The one-dimensional soft-Coulomb model of [H–Li–H–H]²⁺

Four electrons on a continuous line repel by w(r) = 1/√(r² + 2.25), in atomic units. Fixed nuclei of charges 1, 3, 1 and 1 at x = −3.5, −0.5, 1.5 and 3.5 attract each with v(x) = −1/√((x + 3.5)² + 2.25) − 3/√((x + 0.5)² + 2.25) − 1/√((x − 1.5)² + 2.25) − 1/√((x − 3.5)² + 2.25). E is the lowest singlet, and E′ the lowest triplet. Nuclear repulsion is not included.

Bounds, including those on v and orbital energies, are rounded outwards (lower ones down, upper ones up). Gaps come from the printed numbers.

Cutting the line at ±12 with Neumann conditions can only lower E, and v ≥ −0.513 outside. With one, two, three or four electrons out there, their repulsion dropped and the rest bounded as below, the energy is at least −6.054 − 0.513 = −6.567, −4.699 − 2 × 0.513 = −5.725, −2.612 − 3 × 0.513 = −4.151 or −4 × 0.513 = −2.052. So a lower bound for |x| < 12 holds on the whole line, up to −6.567.

At the nuclei, v(−3.5) = −2/3 − 3/√11.25 − 1/√27.25 − 1/√51.25 = −1.892, v(−0.5) = −1/√11.25 − 2 − 1/√6.25 − 1/√18.25 = −2.932, v(1.5) = −1/√27.25 − 3/√6.25 − 2/3 − 1/√6.25 = −2.458 and v(3.5) = −1/√51.25 − 3/√18.25 − 1/√6.25 − 2/3 = −1.909. Inside the cuts, orbitals 1 to 5 have energies of at least −2.612, −2.114, −1.775, −1.483, −1.202. Dropping w gives E ≥ −2 × 2.612 − 2 × 2.114 = −9.452.

A preliminary trial state gives E ≤ −7.03. Bazley's inequality w ≥ P[P(w + c)⁻¹P]⁻¹P − c holds for any projection P and shift c > 0. If P keeps the orbital products with energy under the cutoff −7.03 + 6c, all others stay at or above −7.03, and a finite matrix gives the bound. Projected singly, the pairs in the orbitals (1,1,2,2), even or odd under exchange, would trade means for harmonic means:
pair | number | ⟨w⟩ | 1/⟨1/(w + 0.02)⟩ − 0.02
(1,1) even | 1 | 0.538 | 0.508
(1,2) odd | 3 | 0.440 − 0.063 ≈ 0.377 | 0.347
(1,2) even | 1 | 0.440 + 0.063 ≈ 0.503 | 0.462
(2,2) even | 1 | 0.421 | 0.353
First order is about −9.452 + 0.538 + 3 × 0.377 + 0.503 + 0.421 ≈ −6.859. The cutoff −6.91 keeps 88 singlets and gives −7.045. The best trial state's main configurations in the first eight orbitals have these uncertified weights.
orbitals | energy | in that matrix's lowest state | in the best trial state
(1,1,2,2) | −2 × 2.612 − 2 × 2.114 = −9.452 | 0.7064 | 0.7034
(1,1,2,4) | −2 × 2.612 − 2.114 − 1.483 = −8.821 | 0.1908 | 0.1919
(1,2,2,3) | −2.612 − 2 × 2.114 − 1.775 = −8.615 | 0.0482 | 0.0495
(1,1,3,3) | −2 × 2.612 − 2 × 1.775 = −8.774 | 0.0370 | 0.0370
(1,1,4,4) | −2 × 2.612 − 2 × 1.483 = −8.190 | 0.0054 | 0.0055
(1,1,3,5) | −2 × 2.612 − 1.775 − 1.202 = −8.201 | 0.0030 | 0.0030
(1,1,2,3) | −2 × 2.612 − 2.114 − 1.775 = −9.113 | 0.0027 | 0.0027
all others | – | 0.0065 | 0.0070

Rayleigh–Ritz with walls at ±12 gives upper bounds, and gaps are relative to w's effect, 2.41.
c | cutoff | Neumann states | lower | upper | gap | time
0.02 | −6.91 | 88 | −7.0444 | −7.0394 | 0.21% | 0.10 s
0.15 | −6.13 | 242 | −7.0413 | −7.0398 | 0.062% | 0.17 s
0.3 | −5.23 | 624 | −7.04048 | −7.04001 | 0.020% | 0.40 s
So −7.04048 ≤ E ≤ −7.04001. Removing electrons in turn (the least spin is lowest, by Lieb–Mattis) leaves [H–Li–H–H]³⁺ in [−6.05284, −6.05271], costing 0.98717 to 0.98777, then [H–Li–H–H]⁴⁺ in [−4.69887, −4.69886], costing 1.35384 to 1.35398, then [H–Li–H–H]⁵⁺ in [−2.61103, −2.61102], costing 2.08783 to 2.08785.

The same method encloses the other state.
state | bound without w (inside the cuts) | main orbitals and weight | lower | upper | minus E
lowest triplet | −9.113 | (1,1,2,3), 74% | −6.91755 | −6.91698 | [0.12246, 0.12350]

Moving the four nuclei gives:
spacings | nuclear repulsion | that plus E | E′ − E
2, 1, 1 | 4w(1) + 6w(2) + w(3) + w(4) = 5.1510 | [−2.92346, −2.92273] | [0.27031, 0.27191]
2.5, 1.5, 1.5 | 4.2185 | [−3.32060, −3.32000] | [0.19197, 0.19325]
3, 2, 2 | 3.527925 | [−3.51256, −3.51208] | [0.12246, 0.12350]
3.5, 2.5, 2.5 | 3.0121 | [−3.59639, −3.59550] | [0.07127, 0.07326]
4.5, 3.5, 3.5 | 2.3111 | [−3.6317, −3.6303] | [0.0185, 0.0215]
The total falls at each step outwards.